Solvable potentials from below for a three-term power-law potential in three dimensions

(a) A particle in three dimensions has H = −∇² + V with V = r⁴/4 + r³/4 − 1/r (ħ²/2m = 1). E₀ < E₁ < … are its levels among radial states. Bound the first levels from below, each by its own solvable potential, and enclose the spacing E₁ − E₀.
(b) As in (a), with V = r⁴/4 + r³/4 − 10/r.

Bounds are rounded outwards (lower ones down, upper ones up). Percentages and bounds on E₁ − E₀ come from the rounded numbers as printed.

(a) Here ∇²ψ = ψ″ + 2ψ′/r, with weight r².

By the min–max principle, V ≥ V₀ + C everywhere puts each level at least C above the matching level of V₀. The best V₀ can differ for each n.

Level n = 0. The isotonic potential V₀ = 49r²/36 − 4/(25r²) has levels eₙ = (7/6)(4n + 13/5). Since
  r²(V − V₀ + 44/25) = r⁶/4 + r⁵/4 − 49r⁴/36 + 44r²/25 − r + 4/25 = (r − 6/5)²[(r − 1/3)²(r²/4 + 3943r/3888 + 5509/5832) + 91r/11664 + 323/52488] + 49r⁵/19440 + 67r⁴/4050 ≥ 0
min–max gives E₀ ≥ 91/30 − 44/25 = 191/150.

Level n = 1. The isotonic potential V₀ = 289r²/144 − 215/(2304r²) has levels eₙ = (17/12)(4n + 67/24). Since
  r²(V − V₀ + 25/8) = r⁶/4 + r⁵/4 − 289r⁴/144 + 25r²/8 − r + 215/2304 = (r − 1/6)²[r(r − 5/3)²(r/4 + 7/6) + (31/24)(r − 839/558)² + 2603/60264] + 11r/1944 + 2053/186624 ≥ 0
min–max gives E₁ ≥ 2771/288 − 25/8 = 1871/288.

Level n = 2. The isotonic potential V₀ = 25r²/9 − 14/(225r²) has levels eₙ = (5/3)(4n + 43/15). Since
  r²(V − V₀ + 511/90) = r⁶/4 + r⁵/4 − 25r⁴/9 + 511r²/90 − r + 14/225 = (r − 2)²[(r − 1/8)²(r²/4 + 208r/225 + 224/225) + 17r³/45 + 317r²/768] + 37r⁵/3600 ≥ 0
min–max gives E₂ ≥ 163/9 − 511/90 = 373/30.

Upper bounds. The eigenvalues of H on any two-dimensional subspace, its Ritz values, lie above E₀ and E₁ in turn. Take φ = r^(3/2) e^(−3r) and the orthogonal χ = (r − 1)φ. Matrix elements are taken as (g, Hh) = ∫(g′h′ + Vgh). Averaging over the normalized φ², ⟨rⁿ⁺¹⟩/⟨rⁿ⟩ = (n + 6)/6, so ⟨1/r²⟩ = 9/5, ⟨1/r⟩ = 6/5, ⟨r⟩ = 1, ⟨r²⟩ = 7/6, ⟨r³⟩ = 14/9, ⟨r⁴⟩ = 7/3, ⟨r⁵⟩ = 35/9 and ⟨r⁶⟩ = 385/54. Then
  (φ, Hφ) = ⟨r⁴/4 + r³/4 + 9 − 10/r + 9/(4r²)⟩ = 7/12 + 7/18 + 9 − 12 + 81/20 = 91/45
  (φ, Hχ) = ⟨r⁵/4 − r³/4 + 9r − 22 + 55/(4r) − 9/(4r²)⟩ = 35/36 − 7/18 + 9 − 22 + 33/2 − 81/20 = 1/30
  (χ, Hχ) = ⟨r⁶/4 − r⁵/4 − r⁴/4 + r³/4 + 9r² − 34r + 165/4 − 35/(2r) + 9/(4r²)⟩ = 385/216 − 35/36 − 7/12 + 7/18 + 21/2 − 34 + 165/4 − 21 + 81/20 = 1529/1080
  ‖χ‖² = ⟨r² − 2r + 1⟩ = 7/6 − 2 + 1 = 1/6
The Ritz values solve (E − 91/45)(E − 1529/180) = 1/150, so E₀ ≤ 631/120 − √((233/72)² + 1/150) < 2.03 and E₁ ≤ 631/120 + √((233/72)² + 1/150) < 8.50.

So 1.27 ≤ E₀ ≤ 2.03 and 6.49 ≤ E₁ ≤ 8.50, which gives 4.46 ≤ E₁ − E₀ ≤ 7.23. Numerically (not certified) the levels are 1.571, 7.217 and 13.964, so the lower bounds 1.27, 6.49 and 12.43 miss by 5.3%, 13% and 27% of the first spacing.

(b) Level n = 0. The Coulomb potential V₀ = −10/r has levels eₙ = −25/(n + 1)². Since
  V − V₀ = r⁴/4 + r³/4 ≥ 0
min–max gives E₀ ≥ −25.

Level n = 1. The Coulomb potential V₀ = −11/r has levels eₙ = −121/(4(n + 1)²). Since
  r(V − V₀ − 11/8) = r⁵/4 + r⁴/4 − 11r/8 + 1 = r(r − 1)²(r²/4 + 3r/4 + 5/4) + (7/4)(r − 3/4)² + 1/64 ≥ 0
min–max gives E₁ ≥ −121/16 + 11/8 = −99/16.

Level n = 2. The Coulomb potential V₀ = −14/r has levels eₙ = −49/(n + 1)². Since
  r(V − V₀ − 4) = r⁵/4 + r⁴/4 − 4r + 4 = r(r − 1)²(r²/4 + 3r/4 + 5/4) + (7/4)(r − 3/2)² + 1/16 ≥ 0
min–max gives E₂ ≥ −49/9 + 4 = −13/9.

Upper bounds. Take φ = e^(−3r) and the orthogonal χ = (r − 1/2)φ. Averaging over the normalized φ², ⟨rⁿ⁺¹⟩/⟨rⁿ⟩ = (n + 3)/6, so ⟨1/r⟩ = 3, ⟨r⟩ = 1/2, ⟨r²⟩ = 1/3, ⟨r³⟩ = 5/18, ⟨r⁴⟩ = 5/18, ⟨r⁵⟩ = 35/108 and ⟨r⁶⟩ = 35/81. Then
  (φ, Hφ) = ⟨r⁴/4 + r³/4 + 9 − 10/r⟩ = 5/72 + 5/72 + 9 − 30 = −751/36
  (φ, Hχ) = ⟨r⁵/4 + r⁴/8 − r³/8 + 9r − 35/2 + 5/r⟩ = 35/432 + 5/144 − 5/144 + 9/2 − 35/2 + 15 = 899/432
  (χ, Hχ) = ⟨r⁶/4 − 3r⁴/16 + r³/16 + 9r² − 25r + 65/4 − 5/(2r)⟩ = 35/324 − 5/96 + 5/288 + 3 − 25/2 + 65/4 − 15/2 = −877/1296
  ‖χ‖² = ⟨r² − r + 1/4⟩ = 1/3 − 1/2 + 1/4 = 1/12
The Ritz values solve (E + 751/36)(E + 877/108) = 808201/15552, so E₀ ≤ −1565/108 − √((172/27)² + 808201/15552) < −24.11 and E₁ ≤ −1565/108 + √((172/27)² + 808201/15552) < −4.87.

So −25.00 ≤ E₀ ≤ −24.11 and −6.19 ≤ E₁ ≤ −4.87, which gives 17.92 ≤ E₁ − E₀ ≤ 20.13. Numerically (not certified) the levels are −24.976, −5.115 and 2.979, so the lower bounds −25.00, −6.19 and −1.45 miss by 0.12%, 5.4% and 22% of the first spacing.